Model of an ion on sidebands of two modes with a Kerr term: which of two sectors lies lower

A doublet (σz = ±1, σ₊ = σ₋† = |↑⟩⟨↓|) couples to untruncated oscillators a and b. In units of a's quantum,
H = a†a + 0.5b†b + 1.5σz + 0.2a†²a² + 0.4(a²σ₊ + a†²σ₋) + 0.8(b†σ₊ + bσ₋).
E₁ is the lowest energy among the states that H connects to |0,0,↓⟩ (no quanta in a, none in b), and E₂ the same for |1,0,↓⟩. Enclose E₂ − E₁.

Bounds are rounded outwards (lower ones down, upper ones up), and pivots are rounded down. Gaps come from the printed numbers.

First sector. a²σ₊ annihilates |0,0,↓⟩, and b†σ₊ and a†²σ₋ alternately generate |0,0,↓⟩, |0,1,↑⟩, |2,1,↓⟩, |2,2,↑⟩, |4,2,↓⟩, …. In this chain d(n) = ⟨n|H|n⟩ and β(n) = ⟨n−1|H|n⟩², counting sites from 0.
|2j,j,↓⟩: d(2j) = 2j + 0.5j − 1.5 + 0.2(2j)(2j−1) = 0.8j² + 2.1j − 1.5, β(2j) = 0.16(2j)(2j−1).
|2j,j+1,↑⟩: d(2j+1) = 2j + 0.5(j+1) + 1.5 + 0.2(2j)(2j−1) = 0.8j² + 2.1j + 2, β(2j+1) = 0.64(j+1).
Thus d = −1.5, 2, 1.4, 4.9, 5.9, 9.4, 12, 15.5, … and β = 0, 0.64, 0.32, 1.28, 1.92, 1.92, 4.8, 2.56, ….

Second sector. a²σ₊ annihilates |1,0,↓⟩, and b†σ₊ and a†²σ₋ alternately generate |1,0,↓⟩, |1,1,↑⟩, |3,1,↓⟩, |3,2,↑⟩, |5,2,↓⟩, ….
|2j+1,j,↓⟩: d(2j) = (2j+1) + 0.5j − 1.5 + 0.2(2j+1)(2j) = 0.8j² + 2.9j − 0.5, β(2j) = 0.16(2j+1)(2j).
|2j+1,j+1,↑⟩: d(2j+1) = (2j+1) + 0.5(j+1) + 1.5 + 0.2(2j+1)(2j) = 0.8j² + 2.9j + 3, β(2j+1) = 0.64(j+1).
Thus d = −0.5, 3, 3.2, 6.7, 8.5, 12, 15.4, 18.9, … and β = 0, 0.64, 0.96, 1.28, 3.2, 1.92, 6.72, 2.56, ….

In the first sector, ψ = (50, −11, 2) has Σψ² = 2625 and Σdψ² = −3750 + 242 + 5.6 = −3502.4, and the links subtract 2(550√0.64 + 22√0.32) ≥ 904.8, so ⟨H⟩ ≤ (−3502.4 − 904.8)/2625 ≤ −1.678. For any weight q > 0, a link can lower the energy by at most qψ(n)² + (β/q)ψ(n−1)², by a completed square. So H ≥ diag R, with R(n) = d(n) − q(n) − β(n+1)/q(n+1) and q(0) = 0. In the second sector, q(2j) = 2j+1 and q(2j+1) = 3.2(j+1) give, for n ≥ 1,
R(2j) = 0.8j² + 2.9j − 0.5 − (2j+1) − 0.2 = 0.8j² + 0.9j − 1.7,
R(2j+1) = 0.8j² + 2.9j + 3 − 3.2(j+1) − 0.16(2j+2) = 0.8j² − 0.62j − 0.52.
Beyond site 3, R(n) ≥ R(5) = 1.44 ≥ x = −0.688, so there the pivots of H − x, eliminated inwards by p(n) = d(n) − x − β(n+1)/p(n+1), are at least q(n). From q(4) = 5, rounding down:
p(3): 7.388 − 3.2/5 → 6.748
p(2): 3.888 − 1.28/6.748 → 3.698
p(1): 3.688 − 0.96/3.698 → 3.428
p(0): 0.188 − 0.64/3.428 → 0.001
All are positive, so E₂ ≥ −0.688 > −1.678 ≥ E₁.

Conversely, for E₂, ψ = (50, −12, 3) has Σψ² = 2653 and Σdψ² = −1250 + 432 + 28.8 = −789.2, and the links subtract 2(600√0.64 + 36√0.96) ≥ 1030.5, so ⟨H⟩ ≤ (−789.2 − 1030.5)/2653 ≤ −0.685. For E₁, q(2j) = 1.25(2j) and q(2j+1) = 2.5(j+1) give
R(2j) = 0.8j² + 2.1j − 1.5 − 1.25(2j) − 0.256 = 0.8j² − 0.4j − 1.756,
R(2j+1) = 0.8j² + 2.1j + 2 − 2.5(j+1) − 0.128(2j+1) = 0.8j² − 0.656j − 0.628.
Beyond site 3, R(n) ≥ R(4) = 0.644 ≥ x = −1.681, and from q(4) = 5:
p(3): 6.581 − 1.92/5 → 6.197
p(2): 3.081 − 1.28/6.197 → 2.874
p(1): 3.681 − 0.32/2.874 → 3.569
p(0): 0.181 − 0.64/3.569 → 0.001
Hence 0.99 ≤ E₂ − E₁ ≤ −0.685 + 1.681 = 0.996.

With more digits, and the two gaps' sum relative to the splitting of about 0.993:
last site kept | E₁ | E₂ | both gaps/splitting | decided | time
1 | [−1.6802, −1.6741] | [−0.690, −0.674] | 0.022 | yes | 6 ms
2 | [−1.67947, −1.67901] | [−0.68679, −0.68609] | 0.0012 | yes | 7 ms
3 | [−1.679374, −1.679350] | [−0.686748, −0.686688] | 8.5e-5 | yes | 7 ms
So 0.992602 ≤ E₂ − E₁ ≤ 0.992686 from the last row, against 1 without the coupling. The last row's upper states have ⟨a†a⟩ ≈ 0.00378, ⟨b†b⟩ ≈ 0.0497 and ⟨σz⟩ ≈ −0.904, against ⟨a†a⟩ ≈ 1.01, ⟨b†b⟩ ≈ 0.0552 and ⟨σz⟩ ≈ −0.897 (uncertified).

With the couplings scaled by λ:
λ | E₂ − E₁
0.25 | [0.999, 1.000]
0.5 | [0.999, 1.000]
0.75 | [0.997, 0.998]
1 | [0.992, 0.993]
1.25 | [0.982, 0.983]
1.5 | [0.965, 0.966]
2 | [0.900, 0.901]